The 2pσ level of LiH³⁺ at R = 0.8 bohr

An electron in ℝ³ has H = −½Δ − 3/r_A − 1/r_B in atomic units, with A and B fixed 0.8 apart. In ξ = (r_A+r_B)/0.8 and η = (r_B−r_A)/0.8, 2pσ has axial angular momentum m = 0, no node in ξ and one node in η. We enclose the 2pσ eigenvalue E.

Bounds are rounded outwards (lower ones down, upper ones up). Gaps and percentages come from the printed numbers, unless stated otherwise.

At R = 0 the level is the 2p state of charge 4, at −2. 1sσ and 2pσ never cross, so at large R they end at −9/2 (n = 1 on A) and −9/8 (n = 2 on A), 2pσ with parabolic numbers n₁ = 0, n₂ = 1.

With E = −(25/8)p², 2r_Ar_B(H−E) splits into
X = −∂(ξ²−1)∂ + p²(ξ²−1) − 3.2ξ on ξ > 1 and Y = −∂(1−η²)∂ + p²(1−η²) − 1.6η on |η| < 1.
Let α be X's lowest eigenvalue, and β Y's second. Both grow with p, and they cancel at the p of 2pσ. So any p and λ with α ≥ λ ≥ −β prove E ≥ −(25/8)p², and the reverse inequalities prove the reverse.

For a lower bound take p = 0.86 and λ = −2.55, and put ν = 3.2/2p = 80/43 and x = 1.72(ξ−1). Expand in Laguerre functions, f = e^(−x/2) Σ cₖLₖ(x). X is the diagonal 3.44(k+1/2) − ν(ν−1) − 3.2, plus D†D with D = x d/dx + x/2 − 37/43. D†D is a sum of squares that link neighbouring k. Dropping the squares that reach k ≥ 2 can only lower X + 2.55. It leaves a diagonal tail ≥ 6.34 and this form, exact in the proof and rounded here:
−0.5309c₀² + 2.909c₁² + (0.8605c₀ + c₁)².
Gaussian elimination, here and below on the exact form, gives the pivots 0.210 (c₀), 0.376 (c₁). Each negative one counts an eigenvalue under λ, and with no negative pivot, α ≥ −2.55.

On series Σ (2l+1)uₗPₗ(η) of Legendre polynomials, Y − 2.55 has the form Σ [(2l+1)(l²+l−4.15)uₗ² + 1.6(l+1)(uₗ−uₗ₊₁)² + 0.7396(l+1)(l+2)(uₗ−uₗ₊₂)²/(2l+3)]. Dropping the squares that reach l ≥ 5 leaves a tail ≥ 25.85 and this symmetric 5×5 band matrix:
l | diagonal | to l+1 | to l+2 | pivot
0 | −2.057 | −1.6 | −0.4931 | −2.06
1 | −0.7625 | −3.2 | −0.8875 | 0.482
2 | 19.01 | −4.8 | −1.268 | 2.67
3 | 67.04 | −6.4 | – | 28.1
4 | 150.3 | – | – | 145
With one negative pivot, β ≥ 2.55 and E ≥ −(25/8)(0.86)² ≥ −2.312.

For an upper bound keep every square, but set the coefficients with k ≥ 2 or l ≥ 5 to zero, which can only raise α and β. At p = 0.855, λ = −2.555 and ν = 320/171, X + 2.555 gives
−0.5656c₀² + 2.854c₁² + (0.8713c₀ + c₁)² + (−0.1287c₁)²,
which is about −0.21 at (c₀, c₁) = (9, −2), so α < −2.555. Y − 2.555 gives Σ [(2l+1)(l²+l−4.155)uₗ² + 1.6(l+1)(uₗ−uₗ₊₁)² + 0.731025(l+1)(l+2)(uₗ−uₗ₊₂)²/(2l+3)]:
l | diagonal | to l+1 | to l+2 | pivot
0 | −2.068 | −1.6 | −0.4874 | −2.07
1 | −0.7878 | −3.2 | −0.8772 | 0.450
2 | 18.97 | −4.8 | −1.253 | 1.39
3 | 68.62 | −6.4 | – | −9.61
4 | 160.3 | – | – | 185
With 2 negative pivots, β < 2.555 and E < −2.284.

Keeping N Laguerre and L Legendre terms, and tuning p, gives these bounds on E. The spreads are the distances between the two bounds on α, and on β, at the true p.
N | L | α spread | β spread | lower | upper | gap/(−E) | time
0 | 0 | – | – | −6.62 | none | – | 6 ms
2 | 3 | 0.0008 | 0.3 | −2.55 | −2.27 | 12% | 7 ms
2 | 5 | 0.0008 | 0.0003 | −2.28857 | −2.28765 | 0.040% | 7 ms
3 | 7 | 3×10⁻⁵ | 2×10⁻⁸ | −2.287919 | −2.287889 | 0.0013% | 7 ms
4 | 7 | 3×10⁻⁶ | 2×10⁻⁸ | −2.2879027 | −2.2878999 | 0.00012% | 7 ms
5 | 7 | 4×10⁻⁷ | 2×10⁻⁸ | −2.28790131 | −2.28790091 | 1.7×10⁻⁵% | 6 ms
6 | 7 | 8×10⁻⁸ | 2×10⁻⁸ | −2.287901126 | −2.287901043 | 3.6×10⁻⁶% | 7 ms
The first row, with no squares, solves 2p + 1.6/p − 2.56/p² = 2.8. With long cuts but one whole group of squares omitted, the bound is −4.86 without 1.6(1−η) (112% too low), −2.68 without D†D (17% too low) and −2.68 without p²(1−η²) (17% too low).

Uncertified, the eigenfunctions of X and Y for 2pσ have ⟨ξ⟩ = 1.888, ⟨ξ²⟩ = 4.221, ⟨η⟩ = −0.260 and ⟨η²⟩ = 0.523. So ⟨1/r_A⟩ = (5/2)(1.888 − 0.260)/(4.221 − 0.523) = 1.10, ⟨1/r_B⟩ = (5/2)(1.888 + 0.260)/(4.221 − 0.523) = 1.45. Their unrounded values give ⟨−½Δ⟩ = 2.46 and, by the virial theorem, dE/dR = −0.22.

Changing the number of η nodes from 1, cuts that reach a gap of 0.01% before rounding give:
level | ξ, η nodes | p | N | L | E
1sσ | 0, 0 | 1.4 | 3 | 6 | [−5.7705, −5.7704]
2pσ | 0, 1 | 0.86 | 3 | 6 | [−2.2880, −2.2878]
3dσ | 0, 2 | 0.54 | 3 | 6 | [−0.91361, −0.91359]
4fσ | 0, 3 | 0.40 | 4 | 6 | [−0.50314, −0.50311]
5gσ | 0, 4 | 0.32 | 5 | 7 | [−0.32072, −0.32071]